Two bosons in a box with two barriers, in one dimension

Two bosons (ħ = m = 1) move in the continuum between hard walls at x = ±5, in the potential v(x) = 0.5χ[−1.75, −1.25] + 0.5χ[1.25, 1.75], where χ is 1 on its interval and 0 elsewhere. They have the softened dipolar repulsion w(r) = 1/(r² + 0.5625)^(3/2). E is the lowest level, and E′ the second level.

Bounds, including those on one-particle levels and Onsager's cost, are rounded outwards (lower ones down, upper ones up). Tabulated gaps come from the printed numbers.

The lowest one-particle levels are:
orbital | free wavenumber | energy to first order in v | certified at least
1 | (1/10)π | 0.049 + 0.079 | 0.120
2 | (1/5)π | 0.197 + 0.065 | 0.251
3 | (3/10)π | 0.444 + 0.004 | 0.448
4 | (2/5)π | 0.790 + 0.088 | 0.880
5 | (1/2)π | 1.234 + 0.050 | 1.281
Dropping w gives E ≥ 2 × 0.120 = 0.240.

Onsager: w is positive definite, so the two particles with countercharges 0.2 and 0.2 at −2.25 and 2.25 have energy ≥ 0, self-terms included. In place of their repulsion, v gains 0.2w(|x + 2.25|) + 0.2w(|x − 2.25|), at a cost of ½(2 + 0.2² + 0.2²)w(0) + 0.04w(4.5) ≤ 2.466. The new levels give E ≥ 2 × 0.252 − 2.466 = −1.962, worse than dropping w.

A preliminary trial state gives E ≤ 0.4. Bazley's inequality w ≥ P[P(w + c)⁻¹P]⁻¹P − c holds for any projection P and shift c > 0. If P keeps the orbital products with energy under the cutoff 0.4 + c, all others stay at or above 0.4, and a finite matrix gives the bound. For the orbitals (1,1) alone, ⟨w⟩ ≈ 0.480 would become 1/3.495 − 0.15 ≈ 0.136 at c = 0.15. The cutoff 0.55 keeps (1,1), (1,2) and (2,2), where 1/(w + 0.15) ≈ [[3.495, 0, −1.335], [0, 2.952, 0], [−1.335, 0, 4.026]]. From unrounded entries and orbital energies, H becomes [[0.4190, 0, 0.1086], [0, 0.5608, 0], [0.1086, 0, 0.6372]], which gives 0.374. The best trial state's main configurations in the first eight orbitals have these uncertified weights.
orbitals | energy | in that matrix's lowest state | in the best trial state
(1,1) | 2 × 0.120 = 0.240 | 0.8544 | 0.6382
(2,2) | 2 × 0.251 = 0.502 | 0.1456 | 0.2339
(1,3) | 0.120 + 0.448 = 0.568 | left out | 0.1144
(3,3) | 2 × 0.448 = 0.896 | left out | 0.0090
(2,4) | 0.251 + 0.880 = 1.131 | left out | 0.0030
(4,4) | 2 × 0.880 = 1.760 | left out | 0.0009
(3,5) | 0.448 + 1.281 = 1.729 | left out | 0.0003
all others | – | under 0.0005 | 0.0003

Rayleigh–Ritz gives upper bounds, and gaps are relative to w's effect, 0.160.
c | cutoff | states | lower | upper | gap | time
0.15 | 0.55 | 3 | 0.37 | 0.55 | 113% | 20 ms
1 | 1.4 | 9 | 0.3977 | 0.4027 | 3.1% | 20 ms
3 | 3.4 | 25 | 0.39946 | 0.40011 | 0.41% | 20 ms
10 | 10.4 | 81 | 0.399641 | 0.399667 | 0.016% | 30 ms
30 | 30.4 | 238 | 0.3996456 | 0.3996554 | 0.0061% | 60 ms
So 0.3996456 ≤ E ≤ 0.3996554. Even without w, the enclosures of the orbital energies would leave a gap of 1.1×10⁻⁵. The trial state has ⟨w⟩ ≈ 0.0483 and largest natural occupations 1.476, 0.474, 0.048, 0.002.

The same method encloses the other states.
state | bound without w | main orbitals and weight | lower | upper | minus E
second level | 0.371 | (1,2), 66% | 0.6141424 | 0.6141495 | [0.2144870, 0.2145039]
third level | 0.502 | (2,2), 38% | 0.7298495 | 0.7298554 | [0.3301941, 0.3302098]

Other repulsions give:
w | E | E′ − E
0.1/(r² + 0.5625)^(3/2) | [0.28285, 0.28287] | [0.14235, 0.14239]
0.25/(r² + 0.5625)^(3/2) | [0.32505, 0.32507] | [0.15964, 0.15968]
0.5/(r² + 0.5625)^(3/2) | [0.36400, 0.36402] | [0.18364, 0.18367]
1.5/(r² + 0.5625)^(3/2) | [0.41900, 0.41902] | [0.23415, 0.23418]